The order of the low levels of CH₂⁶⁺ (isosceles triangle with apex angle 120°, R = 0.6 bohr)

Two electrons move in the continuum around fixed nuclei: H(1) and H(2) are each a distance R from C, at an angle of 120°, where R = 0.6. In atomic units Ĥ = h₁ + h₂ + 1/r₁₂, with h = −∇²/2 − 1/r_H(1) − 6/r_C − 1/r_H(2). Energies omit the nuclear repulsion, 2·6/0.6 + 1/1.039 ≈ 20.962. The point group is C2v, with H(1) at (0, 0.52, −0.23), C at (0, 0, 0.07) and H(2) at (0, −0.52, −0.23). Levels are numbered 1¹A₁, 2¹A₁, … in each sector. How much of their order can be proved?

Bounds are rounded outwards (lower ones down, upper ones up). Gaps come from the printed numbers.

The states of h below −1.63 are counted by the eigenvalues above 1 of its Birman–Schwinger kernel. Expanding that in 1950 Sturmians, with a bound on the rest, shows that eigenvalue number 31 is at most 0.896, so there are only 30: 13×a₁ + 7×b₂ + 7×b₁ + 3×a₂. Gaussian orbitals |i⟩ approximate those, and 3×b₁ + 6×a₁ + 3×b₂ + a₂ more allow for correlation. Bounds on their residuals prove h ≥ Σ eᵢ|i⟩⟨i| − 1.63(1 − P), where P projects on all 43. These are the main ones used below, with their radius about the centre of charge, their mean inverse distance from each kind of centre (which shows where they sit) and their e:

orbital | √⟨r²⟩ | ⟨1/r_H(1)⟩ | ⟨1/r_C⟩ | e
1a₁ | 0.295 | 1.68 | 6.00 | −21.343
1b₂ | 0.751 | 1.78 | 1.73 | −7.722
2a₁ | 0.785 | 1.62 | 1.81 | −7.500
1b₁ | 0.797 | 1.23 | 1.68 | −6.860
3a₁ | 0.95 | 1.04 | 1.67 | −6.478
4a₁ | 1.4 | 0.99 | 0.90 | −3.692
2b₂ | 1.4 | 0.95 | 0.92 | −3.644
1a₂ | 1.4 | 0.86 | 0.86 | −3.521
5a₁ | 1.5 | 0.79 | 0.86 | −3.438
3b₂ | 1.8 | 0.79 | 0.81 | −3.421

Without repulsion a configuration has its bare energy, the sum of its e. A state with an electron outside P is only known to lie above −21.343 − 1.63 = −22.973, a ceiling on every bound from these orbitals. Bazley's projection restores part of the repulsion: by Cauchy–Schwarz, 1/r₁₂ is at least the operator that is (Q r₁₂ Q)⁻¹ on a set Q of configurations and 0 elsewhere, so that replacement lowers every level. Here Q holds all 1849 products, and the true Ĥ in the same space gives upper bounds (37 s). Each gap is relative to the level's distance below the one-electron ion at −21.340.

level | leading configuration (uncertified) | its bare energy | lower | upper | gap
1¹A₁ | (1a₁)² 99% | −21.343 − 21.343 = −42.686 | −39.334 | −39.070 | 1.5%
1³B₂ | 1a₁ 1b₂ 99% | −21.343 − 7.722 = −29.065 | −27.600 | −27.576 | 0.38%
1³A₁ | 1a₁ 2a₁ 98% | −21.343 − 7.500 = −28.843 | −27.469 | −27.448 | 0.34%
1¹B₂ | 1a₁ 1b₂ 98% | −21.343 − 7.722 = −29.065 | −27.416 | −27.350 | 1.1%
2¹A₁ | 1a₁ 2a₁ 97% | −21.343 − 7.500 = −28.843 | −27.236 | −27.157 | 1.4%
1³B₁ | 1a₁ 1b₁ 98% | −21.343 − 6.860 = −28.203 | −26.787 | −26.767 | 0.37%
1¹B₁ | 1a₁ 1b₁ 97% | −21.343 − 6.860 = −28.203 | −26.629 | −26.577 | 0.99%
2³A₁ | 1a₁ 3a₁ 97% | −21.343 − 6.478 = −27.821 | −26.550 | −26.534 | 0.31%
3¹A₁ | 1a₁ 3a₁ 96% | −21.343 − 6.478 = −27.821 | −26.372 | −26.318 | 1.1%
3³A₁ | 1a₁ 4a₁ 93% | −21.343 − 3.692 = −25.035 | −24.211 | −24.185 | 0.91%
4¹A₁ | 1a₁ 4a₁ 96% | −21.343 − 3.692 = −25.035 | −24.200 | −24.170 | 1.1%
2³B₂ | 1a₁ 2b₂ 96% | −21.343 − 3.644 = −24.987 | −24.151 | −24.124 | 0.97%
2¹B₂ | 1a₁ 2b₂ 95% | −21.343 − 3.644 = −24.987 | −24.147 | −24.117 | 1.1%
1³A₂ | 1a₁ 1a₂ 97% | −21.343 − 3.521 = −24.864 | −24.069 | −24.043 | 0.96%
1¹A₂ | 1a₁ 1a₂ 97% | −21.343 − 3.521 = −24.864 | −24.066 | −24.039 | 1.0%
3³B₂ | 1a₁ 3b₂ 96% | −21.343 − 3.421 = −24.764 | −24.052 | −24.030 | 0.82%
4³A₁ | 1a₁ 5a₁ 48% | −21.343 − 3.438 = −24.781 | −24.039 | −24.017 | 0.82%

The same calculation puts every other level at −24.008 or above, so exactly 8·1 + 9·3 = 35 states lie lower, counting each level's spin and spatial degeneracy. The proved order is 1¹A₁ < 1³B₂ < 1³A₁ < 1¹B₂ < 2¹A₁ < 1³B₁ < 1¹B₁ < 2³A₁ < 3¹A₁ < {3³A₁, 4¹A₁} < {2³B₂, 2¹B₂} < {1³A₂, 1¹A₂, 3³B₂, 4³A₁}, with chains of overlapping enclosures in braces. Within braces, 1³A₂ lies below 4³A₁. Repulsion puts 1³A₁ below 1¹B₂, although 1a₁ 2a₁ starts 0.222 above 1a₁ 1b₂.

Separate Temple–Lehmann bounds with correlated Gaussians narrow 1¹A₁ to [−39.0806189, −39.0805974], 1³B₂ to [−27.580064, −27.579921], 1³A₁ to [−27.45277, −27.45130], 2¹A₁ to [−27.16694, −27.16631] and 3¹A₁ to [−26.32309, −26.32223].

Where one configuration makes up at least half of both a triplet and a singlet of the same symmetry, the best of these enclosures test Hund's rule. The means are those of the pure configuration in each spin:

configuration | levels | ⟨r₁₂⟩ | ⟨1/r₁₂⟩ | singlet − triplet | lower level
1a₁ 1b₂ | 1³B₂, 1¹B₂ | 0.775, 0.715 | 1.53, 1.82 | [0.163921, 0.230064] | triplet
1a₁ 2a₁ | 1³A₁, 2¹A₁ | 0.820, 0.773 | 1.45, 1.79 | [0.28436, 0.28646] | triplet
1a₁ 1b₁ | 1³B₁, 1¹B₁ | 0.804, 0.751 | 1.49, 1.75 | [0.138, 0.210] | triplet
1a₁ 3a₁ | 2³A₁, 3¹A₁ | 0.901, 0.872 | 1.32, 1.61 | [0.21091, 0.22777] | triplet
1a₁ 4a₁ | 3³A₁, 4¹A₁ | 1.33, 1.33 | 0.891, 0.906 | [−0.015, 0.041] | undecided
1a₁ 2b₂ | 2³B₂, 2¹B₂ | 1.31, 1.31 | 0.903, 0.920 | [−0.023, 0.034] | undecided
1a₁ 1a₂ | 1³A₂, 1¹A₂ | 1.37, 1.36 | 0.858, 0.866 | [−0.023, 0.030] | undecided